Magnetization steps of spins 1 on a triangular cupola

All 9 sites have spin s = 1. H = Σ J Sᵢ·Sⱼ over 15 bonds:
J = 4 on 1–2, 1–7, 2–7, 3–4, 3–8, 4–8, 5–6, 5–9, 6–9
J = 3 on 1–6, 2–3, 4–5, 7–8, 7–9, 8–9
Bound the lowest energy E(S) of each total spin. With M the total Sᶻ, which M are provably the ground state's in H − hM?

Bounds on E(S) are rounded outwards (lower ones down, upper ones up), and the largest ε is rounded up. Gaps, steps and percentages come from the printed numbers.

The polarized state has E(9) = 9×4 + 6×3 = 54. A magnon Σ uᵢS⁻ᵢ lowers this by ε if εuᵢ = Σⱼ J sⱼ(uᵢ − uⱼ). Here Σⱼ J sⱼ is 11 on {1…6} and 14 on {7,8,9}, which leads to ε(ε − 12)(ε − 18)(ε³ − 39ε² + 450ε − 1404)² = 0. The largest ε is the top root of ε³ − 39ε² + 450ε − 1404, just under 20.044 (2-fold). With each spin split into 2s spins 1/2, magnons are bosons whose hard cores and SᶻSᶻ repulsion (J > 0) only raise the energy, so E(9 − k) ≥ 54 − 20.044k, and ε is the saturation field.

For S = 6, split H − 14M into solvable pieces, whose minima add up to a lower bound. S(A) sums the spins on the sites A, and a ⊗ b → c gives the sizes of two spins and of their sum. M′ is a piece's own M:
  3 S₁·S₆ − 6M′ is least at 1 ⊗ 1 → 1: 3×(−1) − 6×1 = −9; likewise S₂·S₃ and S₄·S₅
  2 S(1,2,7)² − 8M′ is least at spin 1: 2×2 − 8×1 = −4; likewise S(3,4,8)² and S(5,6,9)²
  1.5 S(7,8,9)² − 6M′ is least at spin 1: 1.5×2 − 6×1 = −3
The pieces' fields total 8 + 6 = 14 on every site. Subtract the squares' s(s+1) terms, 45. The sum is −3×9 − 3×4 − 3 − 45 = −87, so at M = S, E(S) ≥ −87 + 14S.

A moment bound minimizes ⟨H⟩ requiring only ⟨O†O⟩ ≥ 0 for spin polynomials O of a given degree (at degree 3, scalars and vectors on connected sites), and that S² acts as S(S+1) in the moments used. From degree 2 it also uses two facts about a sector's lowest state: ⟨[H, Sᵢ·Sⱼ×Sₖ]⟩ = 0, and ⟨[O, [H, O]]⟩ ≥ 0 for O = Σ c Sᵢ·Sⱼ. At S = 6 the sizes are 8 (<0.1 s), 132 (0.1 s) and 735 (0.9 s) moments. Certified bounds on E(S), with the pieces retuned for each S:
S | multiplets | magnons ≥ | pieces ≥ | degree 1 ≥ | degree 2 ≥ | degree 3 ≥ | trial ≤
8 | 8 | 33.956 | 33.000 | 11.999 | 33.110 | 33.933 | 33.957
7 | 36 | 13.912 | 15.000 | −4.667 | 14.915 | 15.740 | 16.302
6 | 111 | −6.132 | −3.000 | −19.251 | −0.926 | −0.063 | 0.610
5 | 258 | −26.176 | −17.000 | −31.751 | −14.525 | −13.652 | −12.157
4 | 468 | −46.220 | −31.000 | −42.167 | −25.884 | −25.064 | −23.648
3 | 672 | −66.264 | −42.000 | −50.501 | −34.982 | −34.178 | −32.699
2 | 750 | −86.308 | −49.000 | −56.751 | −41.744 | −40.819 | −39.469
1 | 603 | −106.352 | −56.000 | −60.917 | −46.109 | −44.996 | −43.879
0 | 232 | −126.396 | −63.000 | −63.001 | −48.117 | −46.703 | −46.066

Relative to the spectrum's width, about 54 + 46.066 = 100.066, the worst gaps to the trial energies are 80% for magnons (at S = 0), 17% for pieces (at S = 0), 22% for degree 1 (at S = 8), 2.4% for degree 2 (at S = 5) and 1.5% for degree 3 (at S = 5).

M = S is lowest wherever its trial energy − hS is below the lower bound − hS′ of every other spin S′. That proves these steps below saturation:
  M = 0 between h = 0 and −44.996 + 46.066 = 1.07
  M = 1 between h = −43.879 + 46.703 = 2.824 and −40.819 + 43.879 = 3.06
  M = 6 between h = 0.61 + 13.652 = 14.262 and 15.74 − 0.61 = 15.13
  M = 7 between h = 16.302 + 0.063 = 16.365 and 33.956 − 16.302 = 17.654
  M = 8 between h = 33.957 − 15.74 = 18.217 and 54 − 33.957 = 20.043
The widest of these, at 8/9 of the full M, spans 9.1% of the saturation field. The table leaves M = 2, 3, 4 and 5 undecided.